Two unequal rooms joined by one door

The hard box 0 < x < 12, 0 < y < 8 has a thin hard wall at x = 7, open for 0 < y < 7. Bound the lowest levels of the continuum −∇².

Bounds, including those on the lowest level's shift, are rounded outwards (lower ones down, upper ones up). Gaps, percentages and the shift come from the printed numbers.

Without the wall, the first levels are 13π²/576 = 0.2228 and 25π²/576 = 0.4284. With the door shut, the first is 113π²/3136 = 0.355633. At energy E, the mode sin qy with q = mπ/8 has κ = √(q² − E), and with unit value at the wall and zero at both ends, its slope drops there by D = κ(coth 7κ + coth 5κ).

Weinstein's method lowers the levels by relaxing ψ = 0 on the wall to the single condition ∫gψ dy = 0. Take g = 6 on (7, 7.25) and 1 on (7.25, 8), so that G = ∫g sin qy dy = [6 cos(7q) − 5 cos(29q/4) − cos(8q)]/q. At E = 0.23:

m | κ | D | G | G²/D ≤
1 | 0.2752952i | −0.048272 | 0.61478 | −7.829
2 | 0.6220 | 1.247 | −1.165 | 1.089
3 | 1.076 | 2.152 | 1.5923 | 1.179
4 | 1.496 | 2.992 | −1.8547 | 1.150
5 | 1.904 | 3.808 | 1.928 | 0.977
6 | 2.307 | 4.614 | −1.811 | 0.711
7 | 2.7067 | 5.413 | 1.523 | 0.429
8 | 3.105 | 6.210 | −1.103 | 0.196
9 | 3.5016 | 7.003 | 0.604 | 0.053
10 | 3.8976 | 7.795 | −0.086 | 0.001

The later terms add at most 1.059, for a total of at most −0.985. A negative total means that the constraint removes the one level below E, so λ₁ ≥ 0.23. From above, let ψ solve −∇²ψ = Eψ in each room. Across the door it is piecewise linear, with 0 at the ends and 2 at 3.5 and 1 at 6.5. Its transform is F = [19/21 sin(7q/2) + 5/3 sin(13q/2) − 2 sin(7q)]/q². At E = 0.237:

m | κ | D | F | F²D ≤
1 | 0.287728i | −0.09837 | 6.7956 | −4.542
2 | 0.6163 | 1.235 | 0.358 | 0.159
3 | 1.073 | 2.146 | −0.6956 | 1.039
4 | 1.4935 | 2.987 | 0.074 | 0.017
5 | 1.902 | 3.804 | −0.2646 | 0.267
6 | 2.3054 | 4.611 | 0.5202 | 1.248
7 | 2.7054 | 5.411 | −0.308 | 0.514
8 | 3.1036 | 6.207 | 0.077 | 0.037
9 | 3.5006 | 7.001 | −0.064 | 0.029
10 | 3.8967 | 7.793 | 0.004 | 0.001

The later terms add at most 1.006, for a total of at most −0.225. This has the sign of ∫|∇ψ|² − Eψ², so λ₁ ≤ 0.237. With several functions of each kind the sums become matrices, whose negative eigenvalues count the levels. The first row below starts afresh, with a constant g on each piece of wall and a single hat function in each door, and later rows subdivide these, most finely near the wall's tips.

functions g, ψ | λ₁ | λ₂ | λ₃ | λ₄ | λ₁'s gap/shift | time
1, 1 | 0.229 to 0.245 | 0.4300 to 0.4339 | 0.706 to 0.772 | 0.775 to 0.823 | 13% | 0.1 s
3, 3 | 0.2310 to 0.2358 | 0.4304 to 0.4319 | 0.711 to 0.769 | 0.776 to 0.790 | 3.9% | 90 ms
6, 7 | 0.23143 to 0.23215 | 0.4305 to 0.4308 | 0.7128 to 0.7189 | 0.7771 to 0.7779 | 0.58% | 0.2 s
13, 15 | 0.231552 to 0.231633 | 0.4306 to 0.4307 | 0.7131 to 0.7140 | 0.7772 to 0.7774 | 0.065% | 0.2 s

The shift of λ₁ from the shut room is 0.1240 to 0.1241, and the table divides by the first. That is 93% of what removing the wall would give, with 88% of it open.